Energy bounds for the spin-1 Heisenberg chain with bonds from the substitution A → AAB, B → BBA

An infinite chain has spins Sₙ of length 1 (ħ = 1). A bond of type A adds −0.5 Sₙ·Sₙ₊₁ to H, and one of type B adds Sₙ·Sₙ₊₁. The letters are those of the infinite word that A → AAB, B → BBA generates. Bound the ground-state energy per site, e.

Bounds are rounded outwards (lower ones down, upper ones up). Gaps come from the printed bounds.

The word begins AABAABBBAAABAABBBABBABBA. The letter counts transform by [[2, 1], [1, 2]], with leading eigenvalue 3, so A and B have frequencies 1/2 and 1/2. Counting longer words in the substituted ones gives theirs likewise. Share each term equally among the windows of three spins that hold it. H is the sum of the windows' operators, so e is at least the mean of their lowest levels.

bonds | frequency | operator | lowest level
AA | 1/4 | −0.25 S₁·S₂ − 0.25 S₂·S₃ | −0.5
AB | 1/4 | −0.25 S₁·S₂ + 0.5 S₂·S₃ | −1.1147
BA | 1/4 | 0.5 S₁·S₂ − 0.25 S₂·S₃ | −1.1147
BB | 1/4 | 0.5 S₁·S₂ + 0.5 S₂·S₃ | −1.5

So e ≥ −1.0574.

On four spins equal shares give −1.0400. Shares may depend on the word, if they still add up along the chain. These optimized and rounded ones do better:

bonds | frequency | operator | lowest level
AAA | 1/12 | −0.1 S₁·S₂ − 0.3 S₂·S₃ − 0.1 S₃·S₄ | −0.5
AAB | 1/6 | −0.1 S₁·S₂ − 0.2 S₂·S₃ + 0.1 S₃·S₄ | −0.4521
ABA | 1/12 | −0.2 S₁·S₂ + 0.8 S₂·S₃ − 0.2 S₃·S₄ | −1.7835
ABB | 1/6 | −0.2 S₁·S₂ + 0.6 S₂·S₃ + 0.3 S₃·S₄ | −1.5333
BAA | 1/6 | 0.1 S₁·S₂ − 0.2 S₂·S₃ − 0.1 S₃·S₄ | −0.4521
BAB | 1/12 | 0.1 S₁·S₂ − 0.1 S₂·S₃ + 0.1 S₃·S₄ | −0.4459
BBA | 1/6 | 0.3 S₁·S₂ + 0.6 S₂·S₃ − 0.2 S₃·S₄ | −1.5333
BBB | 1/12 | 0.3 S₁·S₂ + 0.4 S₂·S₃ + 0.3 S₃·S₄ | −1.5170

So e ≥ −1.0157.

From above, cut the chain into blocks in symmetrized ground states, so that cut bonds average to zero. For example, open blocks have ground energies −0.500 for A, −2.000 for B, −1.500 for AAA, −2.712 for AAB, −2.646 for ABA, −3.414 for ABB, −4.140 for BAB and −4.646 for BBB. Optimized cuts give e ≤ −0.722 for blocks of up to 2 spins, −0.875 for 4, −0.912 for 6, −0.928 for 8 and −0.939 for 10. With up to six, the main blocks are BBB (26% of the spins), BBAA (18%) and BAABA (17%). After 6 substitutions A and B become blocks of 729 and 729 spins that tile the chain with the frequencies of A and B. On them, matrix-product states of bond dimension 16 have energies of at most −708.74 and −708.50, so the mean energy over the mean length gives e ≤ −0.9720.

In the optimized lower bounds below, each window may pass to the next any operator on their common spins, which can beat the shares printed above. A gap is the distance to −0.9720, as a fraction of |e| ≈ 0.9720.

spins | words | equal shares | gap | optimized | gap | time
3 | 4 | −1.0574 | 8.8% | −1.0574 | 8.8% | 0.2 s
4 | 8 | −1.0400 | 7.0% | −1.003 | 3.2% | 0.6 s
5 | 12 | −1.020 | 4.9% | −0.989 | 1.7% | 2 s
6 | 16 | −1.013 | 4.2% | −0.9816 | 0.99% | 19 s

Hence −0.9816 ≤ e ≤ −0.9720. The lower bound comes from the optimized windows of six spins in this table, by a separate certificate that is not printed.